Casimir bounds for Fe₅ as a bow tie

All 5 sites are Fe³⁺ (s = 5/2). H = Σ J Sᵢ·Sⱼ over 6 bonds (model values, cm⁻¹):
J = 30 on 1–3, 4–5
J = 20 on 1–2, 1–4, 1–5
J = 10 on 2–3
Bound E₀, the lowest of its 7776 energies, by splitting H into solvable pieces.

Bounds are rounded outwards (lower ones down, upper ones up). Gaps, the slack and its shares come from the printed numbers.

If H is a sum of pieces, E₀ is at least the sum of their lowest eigenvalues. S(A) sums the spins on the sites A, so S(A)² = Σ s(s+1) + 2Σ Sᵢ·Sⱼ. Two such spins of sizes a and b, coupled to c (written a ⊗ b → c), have S(A)·S(B) = [c(c+1) − a(a+1) − b(b+1)]/2. Images are under (4 5).

Minimizing each bond, E₀ ≥ −3×20×(5/2)×(5/2 + 1) − 2×30×(5/2)×(5/2 + 1) − 10×(5/2)×(5/2 + 1) = −1137.5. That would need S₁·S(2,3,4,5) = −4×8.75 = −35, below its minimum −27.5.

A star is a site with some of its neighbours. A linear program shares the couplings among stars:
  20 S₁·S(2,3,4,5) ≥ −20×(5/2)×(10 + 1) = −550
  10 S₃·S(1,2) ≥ −10×(5/2)×(5 + 1) = −150
  30 S₄·S₅ ≥ −30×(5/2)×(5/2 + 1) = −262.5
Pairs in several pieces get their full J: 20 + 10 = 30 on 1–3. So E₀ ≥ −550 − 150 − 262.5 = −962.5. No weights do better: ⟨Sᵢ·Sⱼ⟩ = −7.5 on 1–2, 1–3, 2–3; −6.25 on 1–4, 1–5; −8.75 on 4–5 obeys all such inequalities at this energy. But it makes S(1,2,3)² = 26.25 + 2×(−3×7.5) = −18.75, below its minimum 0.75.

Adding triangles:
  10 S₁·S(2,3) ≥ −10×(5/2)×(5 + 1) = −150
  5 S(1,2,3)² ≥ 5×(1/2)×(3/2) = 3.75
  10 S(1,4,5)² ≥ 10×(1/2)×(3/2) = 7.5
  10 S₁·S₃ ≥ −10×(5/2)×(5/2 + 1) = −87.5
  10 S₄·S₅ ≥ −10×(5/2)×(5/2 + 1) = −87.5
Pairs in several pieces get their full J: 2×10 = 20 on 1–2; 3×10 = 30 on 1–3; 20 + 10 = 30 on 4–5. Subtract the squares' s(s+1) terms, 45×8.75 = 393.75. So E₀ ≥ −150 + 3.75 + 7.5 − 87.5 − 87.5 − 393.75 = −707.5.

S(A)², S(B)² and S(A)·S(B) commute, so mixed pieces are solvable too, bonded or not:
  17.2 S₁·S(2,3,4,5) + 3.2 S(2,3,4,5)² is least at 5/2 ⊗ 6 → 7/2: 17.2×(−17.5) + 3.2×42 = −166.6
  2.8 S₁·S(3,4,5) + 0.8 S(3,4,5)² is least at 5/2 ⊗ 7/2 → 1: 2.8×(−11.25) + 0.8×15.75 = −18.9
  −6.4 S(2,3)·S(4,5) + 0.4 S(2,3)² + 10 S(4,5)² is least at 5 ⊗ 1 → 6: −6.4×5 + 0.4×30 + 10×2 = 0
  2.8 S₂·S(1,3) + 5 S(1,3)² is least at 5/2 ⊗ 0 → 5/2: 2.8×0 + 5×0 = 0
  −1.6 S₃·S(4,5) + S(4,5)² is least at 5/2 ⊗ 2 → 9/2: −1.6×5 + 6 = −2
Pairs in several pieces get their full J: 17.2 + 2.8 = 20 on 1–2, 1–4; 17.2 + 10 + 2.8 = 30 on 1–3; 6.4 + 2.8 + 0.8 = 10 on 2–3; 6.4 − 6.4 = 0 on 2–4; 6.4 + 1.6 − 1.6 − 6.4 = 0 on 3–4; 20 + 6.4 + 2 + 1.6 = 30 on 4–5. Subtract the squares' s(s+1) terms, 48×8.75 = 420. So E₀ ≥ −166.6 − 18.9 − 2 − 420 = −607.5.

Any state's mean energy bounds E₀ from above. A collinear state with 2, 3, 4 down frustrates 1–5, 2–3 and gives −2×187.5 − 2×125 + 62.5 + 125 = −437.5. In a coupled state Sᵢ acts as gᵢS(A) (projection theorem), with g = 1 at first. Joining A to B adds the energy K times the product S(A)·S(B), where K = Σ J gᵢgⱼ over the bonds between them:
  Align S(2,3) to 5: g = 1/2, inner bonds 10×6.25 = 62.5.
  S₄ with S₅, 5/2 ⊗ 5/2 → 1: product (2 − 8.75 − 8.75)/2 = −7.75, K = 30, energy −232.5; g scales by 1/2 and 1/2.
  S(2,3) with S(4,5), 5 ⊗ 1 → 6: product (42 − 30 − 2)/2 = 5, K = 0, energy 0; g scales by (30 + 5)/42 = 5/6 and 1/6.
  S₁ with S(2,3,4,5), 5/2 ⊗ 6 → 7/2: product (15.75 − 8.75 − 42)/2 = −17.5, K = 20×(5/12) + 30×(5/12) + 2×20×(1/12) = 145/6, energy −5075/12.
So E₀ ≤ 62.5 − 232.5 − 5075/12 = −7115/12, with S = 7/2.

method | certified E₀ | relative gap to −595.39
6 bonds | ≥ −1137.50 | 91%
+ 15 stars | ≥ −962.50 | 62%
+ 2 triangles | ≥ −707.50 | 19%
5 pieces as above | ≥ −607.50 | 2.0%
SDP, ⟨O†O⟩ ≥ 0 for O linear in the spins (7 moments, <0.1 s) | ≥ −670.84 | 13%
SDP, O quadratic (41 moments, <0.1 s) | ≥ −595.73 | 0.057%
collinear | ≤ −437.50 | 27%
coupled | ≤ −592.91 | 0.42%
diagonalization (blocks ≤ 120, <0.1 s) | −595.40 to −595.39 | 0

Uncertified ⟨Sᵢ·Sⱼ⟩, averaged over images, in the ground state (coupled state in brackets): −6.82 (−7.29) on 1–2, −7.72 (−7.29) on 1–3, −1.40 (−1.46) on 1–4, 6.13 (6.25) on 2–3, −7.75 (−7.75) on 4–5. The last split's slack, −595.39 + 607.5 = 12.11, divides among its pieces by how far their means in that state (from unrounded correlations) exceed their minima:
piece | mean | minimum | share with images
2.8 S₂·S(1,3) + 5 S(1,3)² | 8.3 | 0 | 69%
2.8 S₁·S(3,4,5) + 0.8 S(3,4,5)² | −16.93 | −18.9 | 16%
17.2 S₁·S(2,3,4,5) + 3.2 S(2,3,4,5)² | −164.96 | −166.6 | 14%
−6.4 S(2,3)·S(4,5) + 0.4 S(2,3)² + 10 S(4,5)² | 0.12 | 0 | 1%
−1.6 S₃·S(4,5) + S(4,5)² | −1.949 | −2 | <0.5%

Diagonalization finds S = 7/2 for the ground state. It puts other total spins, led by 5/2, above −585.08, so at least 10.31 cm⁻¹ higher.